Forces and potentials from energy bounds for ¹Σ⁺ and ³Σ⁺ in Li₃He⁹⁺ (line with spacings R, 2R/3 and R, R = 1 bohr)

Two electrons move in the continuum around fixed nuclei: Li(1), Li(2), Li(3) and He lie on a line in that order, with spacings R, 2R/3 and R, where R = 1. In atomic units Ĥ = h₁ + h₂ + 1/r₁₂, with h = −∇²/2 − 3/r_Li(1) − 3/r_Li(2) − 3/r_Li(3) − 2/r_He. Energies omit the nuclear repulsion, 9/0.6667 + 6/1 + 9/1 + 6/1.6667 + 9/1.6667 + 6/2.6667 ≈ 39.75. The point group is C∞v, of whose rotations about the z axis only multiples of 45° are used to sort the states. In each of the sectors ¹Σ⁺ (totally symmetric) and ³Σ⁺, the levels are E₀ ≤ E₁ ≤ …, with each multiplet counted once. What does an enclosure of E₀ prove about the exact state?

Bounds are rounded outwards (lower ones and ρ down, upper ones up), and the factor 2λ + 2c − s is rounded up. Relative widths come from the printed numbers.

Certified lower bounds on the levels of h include −13.841 (1σ), −10.777 (2σ), −9.148 (3σ) and −7.077 (4σ). Their sums bound the levels of Ĥ, as the repulsion is positive. Bazley's projection, 1/r₁₂ ≥ (Q r₁₂ Q)⁻¹ with Q spanned by the pairs of 39 orbitals, restores part of it:

sector | some low configurations without repulsion | Bazley's E₀ ≥ | Bazley's E₁ ≥
¹Σ⁺ | (1σ)² −27.682, 1σ 2σ −24.618, 1σ 3σ −22.989 | −25.965 | −23.274
³Σ⁺ | 1σ 2σ −24.618, 1σ 3σ −22.989, 1σ 4σ −20.918 | −23.655 | −22.049

A normalized ψ of K correlated Gaussians has λ = ⟨Ĥ⟩ and r = (Ĥ − λ)ψ. Even with half its kinetic energy, h is certified to stay above −20. So with T the electrons' kinetic energy and any s > 0, Ĥ + c ≥ (T + s)/2 for c = 40 + s/2. Given ρ ≤ E₁ and μ ≥ ⟨r|(Ĥ + c)⁻¹|r⟩, the weighted Temple inequality bounds λ − E₀ by ε = μ(ρ + c)/(ρ − λ). Where Bazley's bound on E₀ is closer, ε is the distance to that. The part χ of ψ orthogonal to the exact state lies above ρ and has ⟨χ|Ĥ − E₀|χ⟩ ≤ ε, so ‖χ‖² ≤ b = ε/(ρ − λ) and ⟨χ|T|χ⟩ ≤ τ = 2ε + (2λ + 2c − s)b. By hydrogen's inequality ⟨χ|1/r|χ⟩ ≤ ‖χ‖‖∇χ‖, its 1/r₁₂ is at most √(bτ), and its Σ1/r over both electrons twice that. For an operator A ≥ 0, √⟨A⟩ obeys the triangle inequality, so the exact mean lies between the two values (√⟨ψ|A|ψ⟩ ± √⟨χ|A|χ⟩)², once the larger is divided by 1 − b. Each step is rounded outwards, with μ covering the rounding of λ, and each ± has one more unit in its last digit for the rounding of the root before it.

¹Σ⁺ has ρ = −23.274, s = 5 and c = 42.5. Some smaller bases give:

K | λ | μ | ε | b | τ | √(T in ψ) ± √τ | exact T
32 | −25.844 | 0.0208 | 0.121 | 0.0471 | 1.58 | 3.14 ± 1.27 | [3, 21]
64 | −25.8512 | 0.00331 | 0.0247 | 0.00959 | 0.321 | 3.142 ± 0.568 | [6.6, 13.9]
128 | −25.85240 | 0.000382 | 0.00285 | 0.00111 | 0.0372 | 3.142 ± 0.194 | [8.6, 11.2]

At K = 256 (24 s), λ = −25.852519 and μ = 3.10×10⁻⁵. Rounding up, ε = 0.000232, b = 0.000232/2.578519 = 9.00×10⁻⁵, τ = 2·0.000232 + 28.30·9.00×10⁻⁵ = 0.00302 and √(bτ) = 0.000522.

A | mean in ψ | its root ± √(bound in χ) | exact mean | relative width
T | 9.87340 | 3.1422 ± 0.0551 | [9.53, 10.23] | 7.1%
1/r₁₂ | 1.70876 | 1.3072 ± 0.0230 | [1.64, 1.77] | 7.6%
Σ1/r_Li(1) | 1.74223 | 1.3199 ± 0.0325 | [1.65, 1.83] | 10%
Σ1/r_Li(2) | 5.09390 | 2.2570 ± 0.0325 | [4.94, 5.25] | 6.1%
Σ1/r_Li(3) | 4.63950 | 2.1539 ± 0.0325 | [4.50, 4.79] | 6.3%
Σ1/r_He | 1.50389 | 1.2263 ± 0.0325 | [1.42, 1.59] | 11%

³Σ⁺ has ρ = −22.049, s = 10 and c = 45. Some smaller bases give:

K | λ | μ | ε | b | τ | √(T in ψ) ± √τ | exact T
32 | −23.620 | 0.0319 | 0.035 | 0.0223 | 0.801 | 3.254 ± 0.896 | [5, 18]
64 | −23.6331 | 0.00508 | 0.0219 | 0.0139 | 0.499 | 3.256 ± 0.708 | [6.4, 16.0]
128 | −23.63506 | 0.000579 | 0.00838 | 0.00529 | 0.190 | 3.256 ± 0.437 | [7.9, 13.8]

At K = 256 (28 s), λ = −23.635257 and μ = 5.80×10⁻⁵. Rounding up, ε = 0.000840, b = 0.000840/1.586257 = 0.000530, τ = 2·0.000840 + 32.73·0.000530 = 0.0191 and √(bτ) = 0.00319.

A | mean in ψ | its root ± √(bound in χ) | exact mean | relative width
T | 10.6031 | 3.256 ± 0.140 | [9.7, 11.6] | 18%
1/r₁₂ | 0.93720 | 0.9681 ± 0.0566 | [0.83, 1.06] | 25%
Σ1/r_Li(1) | 2.80796 | 1.6757 ± 0.0800 | [2.54, 3.09] | 20%
Σ1/r_Li(2) | 3.99932 | 1.9998 ± 0.0800 | [3.68, 4.33] | 16%
Σ1/r_Li(3) | 3.96069 | 1.9901 ± 0.0800 | [3.64, 4.29] | 16%
Σ1/r_He | 1.43582 | 1.1983 ± 0.0800 | [1.25, 1.64] | 27%

The total energy E is E₀ ∈ [λ − ε, λ] plus the centres' own 39.75. The virial theorem gives the force on a uniform stretch, −R dE/dR = E + ⟨T⟩:

state | E | E + ⟨T⟩ | dE/dR | the frame tends to
¹Σ⁺ | [13.8972, 13.8975] | [23.4272, 24.1275] | [−24.13, −23.42] | expand
³Σ⁺ | [16.1139, 16.1148] | [25.8139, 27.7148] | [−27.8, −25.8] | expand

The exact means are ordered (with overlapping ones in braces) as follows.
T: {¹Σ⁺, ³Σ⁺}
1/r₁₂: ³Σ⁺ < ¹Σ⁺
Σ1/r_Li(1): ¹Σ⁺ < ³Σ⁺
Σ1/r_Li(2): ³Σ⁺ < ¹Σ⁺
Σ1/r_Li(3): ³Σ⁺ < ¹Σ⁺
Σ1/r_He: {³Σ⁺, ¹Σ⁺}